A renormalized lower bound for the spin-1 XXZ chain with a Dzyaloshinskii–Moriya term

Each site n ∈ ℤ has a spin Sₙ of length 1 (ħ = 1), and

H = Σₙ [SˣₙSˣₙ₊₁ + SʸₙSʸₙ₊₁ + 0.25 SᶻₙSᶻₙ₊₁ + SᶻₙSˣₙ₊₁ − SˣₙSᶻₙ₊₁].

Bound the ground-state energy per site, e, by consistent marginals that a matrix-product tensor compresses.

Bounds are rounded outwards (lower ones down, upper ones up). Gaps come from the printed numbers.

Take the matrix-product state with A(+) = [[4, 0], [−9, 1]], A(0) = [[−7, −2], [−2, 7]] and A(−) = [[1, 9], [0, 4]]. On the entries 11, 12, 22 of a symmetric M, its transfer map M → ΣAMAᵀ is [[66, 46, 85], [−22, −37, 22], [85, −46, 66]], with leading eigenvalue 151. Contracting with the fixed point [[0.500, 0], [0, 0.500]] (shown rounded) on both sides gives ⟨SˣₙSˣₙ₊₁ + SʸₙSʸₙ₊₁⟩ = −0.6780, ⟨SᶻₙSᶻₙ₊₁⟩ = −0.2210 and ⟨SᶻₙSˣₙ₊₁ − SˣₙSᶻₙ₊₁⟩ = −0.7703, so e ≤ −1.503. Bond dimension χ = 48 gives e ≤ −1.585. The best product state found has −1.191, which puts the correlation energy at about 0.394. Gaps to −1.585, in brackets below, are fractions of that.

Minimizing the energy over density matrices of a window whose left and right marginals agree gives e ≥ −2.242 on 2 sites (167%), −1.693 on 3 (27%), −1.686 on 4 (26%) and −1.622 on 5 (9.4%), the last in 12 s.

Beyond four sites, keep only ω = (1⊗W⊗1)ρ(1⊗W⊗1)ᵀ, of side 9χ², where W sends the inner spins to the product of their matrices: ++ → [[16, 0], [−45, 1]], +0 → [[−28, −8], [61, 25]], +− → [[4, 36], [−9, −77]], 0+ → [[−10, −2], [−71, 7]], 00 → [[53, 0], [0, 53]], 0− → [[−7, −71], [−2, 10]], −+ → [[−77, 9], [−36, 4]], −0 → [[−25, 61], [−8, 28]], −− → [[1, 45], [0, 16]], and so on. If R and L multiply in one more spin's matrix on the right and on the left, the next length's ω′ ⪰ 0 has tr_right ω′ = (1⊗R)ω(1⊗R)ᵀ and tr_left ω′ = (L⊗1)ω(L⊗1)ᵀ. The true state meets all these conditions whatever the tensor, so each entry below is a lower bound on e. A column ends when it stalls, closes the gap or grows costly.

sites | side of ρ | the tensor above | a χ = 3 tensor with energy −1.527
6 | 729 | −1.623 (9.6%), 0.4 s | −1.621 (9.1%), 2 s
8 | 6561 | −1.614 (7.4%), 0.3 s | −1.607 (5.6%), 4 s
12 | 3¹² | −1.613 (7.1%), 0.5 s | −1.603 (4.6%), 8 s
16 | 3¹⁶ | −1.613 (7.1%), 0.9 s | −1.603 (4.6%), 13 s
24 | 3²⁴ | not run | −1.603 (4.6%), 24 s

Compression leaves a gap of 0.018 at best in this table, 2.1 times smaller than the 0.037 of five full sites. A random χ = 2 tensor gives −1.628 (11%) on 12 sites. Altogether −1.603 ≤ e ≤ −1.585. The lower bound comes from the table's entry for 24 sites and χ = 3, and the upper from the state with χ = 48, by separate certificates that are not printed.

uncertified mean | optimum on 24 sites, χ = 3 | a trial state of large χ
SˣₙSˣₙ₊₁ + SʸₙSʸₙ₊₁ | −0.6946 | −0.6849
SᶻₙSᶻₙ₊₁ | −0.2560 | −0.2536
SᶻₙSˣₙ₊₁ − SˣₙSᶻₙ₊₁ | −0.8437 | −0.8370